Two-electron density-matrix bounds for triplet tetramethyleneethane (C₆H₈), (6e, 6o)

The model geometry, chosen for the triplet, is D2, with these bond lengths in Å: C1–C2, C2–C3, C4–C5, C4–C6 1.38; C2–C4 1.49; C1–H1, C3–H3, C5–H6, C6–H8 1.07; C1–H2, C3–H4, C5–H5, C6–H7 1.08. Angles: C1–C2–C4 119°, H1–C1–C2 121°, H2–C1–C2 121°. Dihedrals: C1–C2–C4–C5 129°, H1–C1–C2–C4 −1°, H2–C1–C2–C4 −179°, C3–C2–C4–C5 −51°. H is the Coulomb Hamiltonian of 6 electrons in the 6 natural orbitals of a ³B₁ CASSCF/6-31G solution, with 19 inner orbitals (6 a, 5 b₁, 4 b₂, 4 b₃) kept full. This finite model is defined by its integrals in double precision, and its lower bounds say nothing about the continuum.

Orbitals (D2 labels; main atomic weights):
1 (b₃): π(C–C); C2/C4 2p 56%, C1/C3/C5/C6 2p 44%
2 (b₂): π(C–C); C1/C3/C5/C6 2p 59%, C2/C4 2p 41%
3 (a), 4 (b₁): nonbonding; C1/C3/C5/C6 2p 99%
5 (b₃): π*(C–C); C1/C3/C5/C6 2p 56%, C2/C4 2p 43%
6 (b₂): π*(C–C); C2/C4 2p 57%, C1/C3/C5/C6 2p 41%

The determinant Φ with occupations |221100⟩ and unpaired spins up lies at −231.6475 hartree. E is H's lowest triplet eigenvalue, in millihartree (mEh) from there, and −E will be called the correlation energy. How closely does each positivity condition bound E, and what does it forbid?

Energy bounds are rounded outwards (lower ones down, upper ones up). The gaps and percentages that follow come from the printed numbers, and are rounded down where marked ≥.

⟨H⟩ is linear in the one- and two-electron density matrices (the moments), so its minimum under conditions that every state obeys is a lower bound, here certified in interval arithmetic. The minimizing moments are called the optimum. With annihilators a, occupations n = a†a and their total N, ⟨B†B⟩ ≥ 0 for any linear combination B of monomials aa (D), a†a† (Q) or a†a (G). For aaa (T1) or a†aa (T2), the three-electron terms cancel in ⟨B†B + BB†⟩ ≥ 0. With S_z = S = 1, the sum rules are ⟨X(N↑ − 4)⟩ = ⟨X(N↓ − 2)⟩ = ⟨XS₊⟩ = 0 for X = 1 or a†a. They fix 6 ↑↑, 8 ↑↓ and 1 ↓↓ electron pairs, and 1, 8 and 6 hole pairs. The 274 distinct moments fill blocks of these sizes.
operators | A | B₁ | B₂ | B₃
D, Q, ΔS_z = 0 | 10 | 10 | 8 | 8
D, Q, ΔS_z = ±1 | 2 | 5 | 4 | 4
G, ΔS_z = 0 | 20 | 20 | 16 | 16
G, ΔS_z = ±1 | 10 | 10 | 8 | 8
T1, ΔS_z = ±1/2 | 23 | 23 | 22 | 22
T1, ΔS_z = ±3/2 | 6 | 6 | 4 | 4
T2, ΔS_z = ±1/2 | 75 | 75 | 78 | 78
T2, ΔS_z = ±3/2 | 23 | 23 | 22 | 22

H couples Φ by V = 93 mEh to a function with occupations |121110⟩ that lies Δ = 474 above it, so those two alone reach about Δ/2 − √(V² + Δ²/4) = −18. Full CI (51 ³B₁ functions) gives a state Ψ with the leading weights |221100⟩ 0.846, |121110⟩ 0.034, |211101⟩ 0.031, |111111⟩ 0.021, |212010⟩ 0.017, |210210⟩ 0.015 and occupations 1.910, 1.887, 1.002, 0.998, 0.118, 0.085. Ψ proves E ≤ −87.1944 and is numerically exact, so a lower bound's gap to that is its own slack. Among cheaper upper bounds, CISD (26 functions) gives −83.2 and CISDT (44 functions) gives −85.58, with excitations counted by orbital occupations.

In the ladder, Pauli caps each spin orbital at one electron. An eigenvalue is the least value of a condition's mean square over B with coefficients of norm 1, and the last column has those below −10⁻⁵ of the next two conditions, at each optimum.
conditions | E ≥ | gap | gap over −E | seconds | eigenvalues
D | −1216 | 1128.8056 | 1295% | 0.09 | Q −1.9, G −6.3
D+Pauli | −953 | 865.8056 | 993% | 0.1 | Q −0.99, G −3.9
DQ | −121.3 | 34.1056 | 39% | 0.1 | G −0.29, T1 −0.16
DG | −88.363 | 1.1686 | 1.3% | 0.3 | Q −0.014, T1 −0.014
DQG | −88.061 | 0.8666 | 0.99% | 0.3 | T1 −0.0045, T2 −0.0055
DQG+T1 | −87.3355 | 0.1411 | 0.16% | 0.4 | T2 −0.0015
DQG+T2 | −87.2121 | 0.0177 | 0.020% | 1.7 | –
DQG+T1+T2 | −87.2108 | 0.0164 | 0.019% | 1.8 | –

D alone lets orbital 2 [π(C–C)] hold 2.94 electrons, and Pauli closes 23% of the D gap.

The D+Pauli optimum violates Q, for example on orbitals 2 [π(C–C)] and 4 [nonbonding]. For B = a†₂↑a†₄↑, B†B = (1−n₂↑)(1−n₄↑) = 1 − n₂↑ − n₄↑ + n₂↑n₄↑ has the mean 0.001 in Ψ, but −0.991 in that optimum. In all, Q closes 96% of the D+Pauli gap. Imposing this inequality alone gives E ≥ −926, or 3.2% of the gain from Q. All of Q on these 2 orbitals gives E ≥ −921, or 3.8% of that gain.

The DQ optimum violates G, for example on orbitals 2 [π(C–C)], 3, 4 [nonbonding] and 5 [π*(C–C)]. Take B₁ = a†₃↓a₂↓ and B₂ = a†₄↑a₅↑.
rounded mean of | Ψ | DQ
B₁†B₁ = n₂↓(1−n₃↓) = n₂↓ − n₂↓n₃↓ | 0.903 | 0.851
B₂†B₂ = (1−n₄↑)n₅↑ = n₅↑ − n₄↑n₅↑ | 0.029 | 0.023
B₁†B₂ = a†₂↓a₃↓a†₄↑a₅↑ = a†₂↓a†₄↑a₅↑a₃↓ | 0.129 | 0.259
In the last column the cross term's size exceeds the Cauchy–Schwarz limit √(0.851×0.023) = 0.140. For B = B₁ − 3B₂, ⟨B†B⟩ = 0.851 + 9×0.023 − 6×0.259 = −0.496, against 0.390 in Ψ. In all, G closes 97% of the DQ gap. Imposing this 2×2 block alone gives E ≥ −121.1, or 0.6% of the gain from G. All of G on these 4 orbitals gives E ≥ −119.0, or 6.9% of that gain.

The DG optimum violates Q, for example on orbitals 1, 2 [π(C–C)] and 5, 6 [π*(C–C)]. Take B₁ = a†₂↑a†₅↑ and B₂ = a†₁↑a†₆↑.
rounded mean of | Ψ | DG
B₁†B₁ = (1−n₂↑)(1−n₅↑) = 1 − n₂↑ − n₅↑ + n₂↑n₅↑ | 0.0180 | 0.0159
B₂†B₂ = (1−n₁↑)(1−n₆↑) = 1 − n₁↑ − n₆↑ + n₁↑n₆↑ | 0.0218 | 0.0159
B₁†B₂ = a₅↑a₂↑a†₁↑a†₆↑ = a†₁↑a†₆↑a₅↑a₂↑ | −0.0198 | −0.0197
In the last column the cross term's size exceeds the Cauchy–Schwarz limit √(0.0159×0.0159) = 0.0159. For B = B₁ + B₂, ⟨B†B⟩ = 0.0159 + 0.0159 − 2×0.0197 = −0.0076, against 0.0002 in Ψ. In all, Q closes 26% of the DG gap. Imposing this 2×2 block alone gives E ≥ −88.337, or 8.6% of the gain from Q. All of Q on these 4 orbitals gives E ≥ −88.179, or 61% of that gain.

The DQG optimum violates T1, for example on orbitals 1, 2 [π(C–C)] and 5, 6 [π*(C–C)]. Take B₁ = a₆↓a₆↑a₂↑ and B₂ = a₆↓a₅↑a₁↑ (braces are anticommutators).
rounded mean of | Ψ | DQG
{B₁†, B₁} = n₂↑n₆↑n₆↓ + (1−n₂↑)(1−n₆↑)(1−n₆↓) = 1 − n₂↑ − n₆↑ − n₆↓ + n₂↑n₆↑ + n₂↑n₆↓ + n₆↑n₆↓ | 0.0096 | 0.0139
{B₂†, B₂} = n₁↑n₅↑n₆↓ + (1−n₁↑)(1−n₅↑)(1−n₆↓) | 0.0071 | 0.0009
{B₁†, B₂} = [n₆↓ + (1−n₆↓)]a†₂↑a†₆↑a₅↑a₁↑ = a†₂↑a†₆↑a₅↑a₁↑ | −0.0075 | −0.0065
In the last column the cross term's size exceeds the Cauchy–Schwarz limit √(0.0139×0.0009) = 0.0035. For B = B₁ + 2B₂, ⟨B†B + BB†⟩ = 0.0139 + 4×0.0009 − 4×0.0065 = −0.0085, against 0.0080 in Ψ. In all, T1 closes 84% of the DQG gap. Imposing this 2×2 block alone gives E ≥ −88.050, or 1.5% of the gain from T1. All of T1 on these 4 orbitals gives E ≥ −87.718, or 47% of that gain.

The DQG optimum violates T2, for example on orbitals 1 [π(C–C)] and 3, 4 [nonbonding]. Take B₁ = a†₁↓a₄↓a₃↑ and B₂ = a†₁↓a₄↑a₃↓.
rounded mean of | Ψ | DQG
{B₁†, B₁} = (1−n₁↓)n₃↑n₄↓ + n₁↓(1−n₃↑)(1−n₄↓) = n₁↓ − n₁↓n₃↑ − n₁↓n₄↓ + n₃↑n₄↓ | 0.0178 | 0.0169
{B₂†, B₂} = (1−n₁↓)n₃↓n₄↑ + n₁↓(1−n₃↓)(1−n₄↑) | 0.0163 | 0.0137
{B₁†, B₂} = [(1−n₁↓) + n₁↓]a†₃↑a†₄↓a₄↑a₃↓ = a†₃↑a†₄↓a₄↑a₃↓ | 0.0169 | 0.0159
In the last column the cross term's size exceeds the Cauchy–Schwarz limit √(0.0169×0.0137) = 0.0152. For B = B₁ − B₂, ⟨B†B + BB†⟩ = 0.0169 + 0.0137 − 2×0.0159 = −0.0012, against 0.0003 in Ψ. In all, T2 closes 98% of the DQG gap. Imposing this 2×2 block alone gives E ≥ −88.058, or 0.4% of the gain from T2. All of T2 on these 3 orbitals gives E ≥ −88.048, or 1.5% of that gain.

T2 closes 88% of the DQG+T1 gap. Its eigenvalue −0.0015 at that optimum belongs to B = 0.53 a†₅↑a₆↑a₁↓ + 0.41 a†₆↑a₅↑a₁↓ + 0.32 n₆↑a₂↓ − 0.22 a†₆↓a₅↓a₁↓ + 0.21 a†₁↑a₂↑a₁↓ + …

The optima's moments, here and above, are uncertified. In this selection, n with no arrow counts both spins, and S is an orbital's spin.
rounded mean of | Ψ | DQG+T1+T2 | DQG+T1 | DQG | DQ
n₁ | 1.910 | 1.910 | 1.911 | 1.912 | 1.822
n₂ | 1.887 | 1.887 | 1.885 | 1.882 | 1.815
n₃ | 1.002 | 1.002 | 1.002 | 1.003 | 1.000
n₄ | 0.998 | 0.998 | 0.998 | 0.997 | 1.000
n₅ | 0.118 | 0.118 | 0.119 | 0.122 | 0.185
n₆ | 0.085 | 0.085 | 0.085 | 0.084 | 0.177
a†₅↑a†₅↓a₁↓a₁↑ | −0.077 | −0.077 | −0.076 | −0.076 | −0.207
a†₅↑a†₅↓a₂↓a₂↑ | −0.075 | −0.075 | −0.076 | −0.086 | 0.011
a†₆↑a†₆↓a₂↓a₂↑ | −0.071 | −0.071 | −0.070 | −0.071 | −0.207
S₃·S₄ | 0.238 | 0.238 | 0.238 | 0.237 | 0.228
S₁·S₂ | −0.013 | −0.013 | −0.013 | −0.007 | 0.019

So −87.2108 ≤ E ≤ −87.1944. CISD provably holds at least 83.2/88.061 ≥ 94.4% of the correlation energy by DQG, and 83.2/87.2108 ≥ 95.4% by DQG+T1+T2.